A Lovász matrix for seven Pauli strings on four qubits

Each site has a spin ½ with Pauli matrices X, Y, Z, and a string is a product of these. Enclose the lowest eigenvalue E₀ of
  (a) H = −3Y₂ − Y₁Z₂ − 4X₂X₃ + 2Y₂Z₄ + 2X₃Z₄ + 3Z₃Z₄ + 4X₃Y₄
  (b) H = −Y₂ − 2Y₁Z₂ + 3X₂X₃ − 3Y₂Z₄ − 2X₃Z₄ − 3Z₃Z₄ + 3X₃Y₄

Bounds are rounded outwards (lower ones down, upper ones up). Percentages come from the rounded numbers as printed.

(a) These terms anticommute:
  Y₂ with Y₁Z₂, X₂X₃
  Y₁Z₂ with X₂X₃, Y₂Z₄
  X₂X₃ with Y₂Z₄, Z₃Z₄
  Y₂Z₄ with X₃Y₄
  X₃Z₄ with Z₃Z₄, X₃Y₄
On any set of mutually anticommuting strings P, Σ⟨P⟩² ≤ 1, because the operator Σ⟨P⟩P has the mean Σ⟨P⟩² and squares to that same number. These inequalities can be added with weights. The weighted sets
  5 × {Y₂, Y₁Z₂, X₂X₃}
  3 × {X₂X₃, Z₃Z₄}
  2 × {X₃Z₄, Z₃Z₄}
  4 × {Y₂Z₄, X₃Y₄}
  2 × {X₃Z₄, X₃Y₄}
add up to 5⟨Y₂⟩² + 5⟨Y₁Z₂⟩² + 8⟨X₂X₃⟩² + 4⟨Y₂Z₄⟩² + 4⟨X₃Z₄⟩² + 5⟨Z₃Z₄⟩² + 6⟨X₃Y₄⟩² ≤ 16. By Cauchy–Schwarz, with each squared coupling divided by its coefficient in that sum,
  ⟨H⟩² ≤ 16·(9/5 + 1/5 + 16/8 + 4/4 + 4/4 + 9/5 + 16/6) = 2512/15,
so E₀ ≥ −12.9409.

The strings Y₂Z₄, X₃Y₄, X₃Z₄, Z₃Z₄, X₂X₃ form an odd cycle in which only neighbours anticommute, so such sets need not be optimal. Write H = Σ hₖPₖ, in the order of H's terms. For a real symmetric N ⪰ 0, the operator Σ NₖₗPₖPₗ is a sum of squares, and the entries of anticommuting pairs drop out of it. With Nₖₗ = −3hₖhₗ for commuting pairs, take N =
  [62, 20, 29, 18, 18, 27, 36]
  [20, 8, 10, 6, 6, 9, 12]
  [29, 10, 39, 8, 24, −11, 48]
  [18, 6, 8, 29, −12, −18, 30]
  [18, 6, 24, −12, 27, 12, 15]
  [27, 9, −11, −18, 12, 64, −36]
  [36, 12, 48, 30, 15, −36, 77]
It is positive semidefinite, since
  xᵀNx = (1/8)(20x₁ + 8x₂ + 10x₃ + 6x₄ + 6x₅ + 9x₆ + 12x₇)² + (1/48)(24x₁ + 8x₃ + 6x₄ + 6x₅ + 9x₆ + 12x₇)² + (1/1392)(124x₃ − 138x₄ + 174x₅ + 33x₆ + 36x₇)² + (1/33872)(684x₃ + 584x₄ − 1311x₆ + 1338x₇)² + (1/26280)(90x₃ − 63x₆ + 226x₇)² + (1/3280)(41x₆ − 22x₇)² + (46/369)x₇².
All cross terms cancel in 3H² + Σ NₖₗPₖPₗ = 3·59 + 306. So H² ≤ 161 and E₀ ≥ −√161 ≥ −12.6886.

For an upper bound, take these blocks side by side (unnormalized, with Z = 1 on ↑):
  |↑⟩ + i|↓⟩ on site 1, with ⟨Y₁⟩ = 1
  |↑↑↑⟩ − 7|↑↑↓⟩ − 5i|↑↓↑⟩ + (−2 − i)|↑↓↓⟩ − 2i|↓↑↑⟩ + (−1 − 5i)|↓↑↓⟩ + 3|↓↓↑⟩ + (−2 − i)|↓↓↓⟩ on sites 2, 3 and 4, with ⟨Y₂⟩ = 24/31, ⟨Z₂⟩ = 9/31, ⟨X₂X₃⟩ = 17/31, ⟨Y₂Z₄⟩ = −11/31, ⟨X₃Y₄⟩ = −55/62, ⟨X₃Z₄⟩ = −21/62, ⟨Z₃Z₄⟩ = −47/62
A term's mean is the product of its parts' means in the blocks. This gives ⟨H⟩ = −3·(24/31) − 9/31 − 4·(17/31) + 2·(−11/31) + 2·(−21/62) + 3·(−47/62) + 4·(−55/62) = −745/62 ≤ −12.0161.

Hence −12.6886 ≤ E₀ ≤ −12.0161, a gap of 5.6% of the trial energy's depth below the spectrum's mean (at 0). Numerically (uncertified) E₀ ≈ −12.0783, so the lower bound has 91% of the slack.

(b) The weighted sets
  4 × {Y₂, Y₁Z₂, X₂X₃}
  5 × {Y₁Z₂, X₂X₃, Y₂Z₄}
  3 × {X₂X₃, Z₃Z₄}
  6 × {X₃Z₄, Z₃Z₄}
  7 × {Y₂Z₄, X₃Y₄}
  2 × {X₃Z₄, X₃Y₄}
add up to 4⟨Y₂⟩² + 9⟨Y₁Z₂⟩² + 12⟨X₂X₃⟩² + 12⟨Y₂Z₄⟩² + 8⟨X₃Z₄⟩² + 9⟨Z₃Z₄⟩² + 9⟨X₃Y₄⟩² ≤ 27. By Cauchy–Schwarz,
  ⟨H⟩² ≤ 27·(1/4 + 4/9 + 9/12 + 9/12 + 4/8 + 9/9 + 9/9) = 507/4,
so E₀ ≥ −13√3/2 ≥ −11.2584.

With Nₖₗ = −3hₖhₗ for commuting pairs, take N =
  [17, 14, −8, −9, −6, −9, 9]
  [14, 28, −16, 2, −12, −18, 18]
  [−8, −16, 25, −3, 18, −2, −27]
  [−9, 2, −3, 34, −18, −27, −17]
  [−6, −12, 18, −18, 24, 18, −5]
  [−9, −18, −2, −27, 18, 54, 27]
  [9, 18, −27, −17, −5, 27, 50]
It is positive semidefinite, since
  xᵀNx = (1/7)(7x₁ + 14x₂ − 8x₃ + x₄ − 6x₅ − 9x₆ + 9x₇)² + 10(x₁ − x₄)² + (1/777)(111x₃ − 13x₄ + 78x₅ − 86x₆ − 117x₇)² + (1/15096)(−586x₄ + 408x₅ + 700x₆ + 535x₇)² + (1/4692)(2x₄ + 46x₆ + 83x₇)² + (1/7544)(82x₄ + 45x₇)² + (14/123)x₇².
All cross terms cancel in 3H² + Σ NₖₗPₖPₗ = 3·45 + 232. So H² ≤ 367/3 and E₀ ≥ −11.0605.

For an upper bound, take these blocks side by side:
  |↑⟩ + i|↓⟩ on site 1, with ⟨Y₁⟩ = 1
  7|↑↑↑⟩ + i|↑↑↓⟩ + 2|↑↓↑⟩ − 5i|↑↓↓⟩ + (−1 + 3i)|↓↑↑⟩ + i|↓↑↓⟩ + (−2 + i)|↓↓↑⟩ on sites 2, 3 and 4, with ⟨Y₂⟩ = ⟨Y₂Z₄⟩ = 46/95, ⟨Z₂⟩ = 63/95, ⟨X₂X₃⟩ = −42/95, ⟨X₃Y₄⟩ = −14/19, ⟨X₃Z₄⟩ = 48/95, ⟨Z₃Z₄⟩ = 73/95
This gives ⟨H⟩ = −46/95 − 2·(63/95) + 3·(−42/95) − 3·(46/95) − 2·(48/95) − 3·(73/95) + 3·(−14/19) = −961/95 ≤ −10.1157.

Hence −11.0605 ≤ E₀ ≤ −10.1157, a gap of 9.3% of the trial energy's depth below the spectrum's mean (at 0). Numerically E₀ ≈ −10.2454, so the lower bound has 86% of the slack.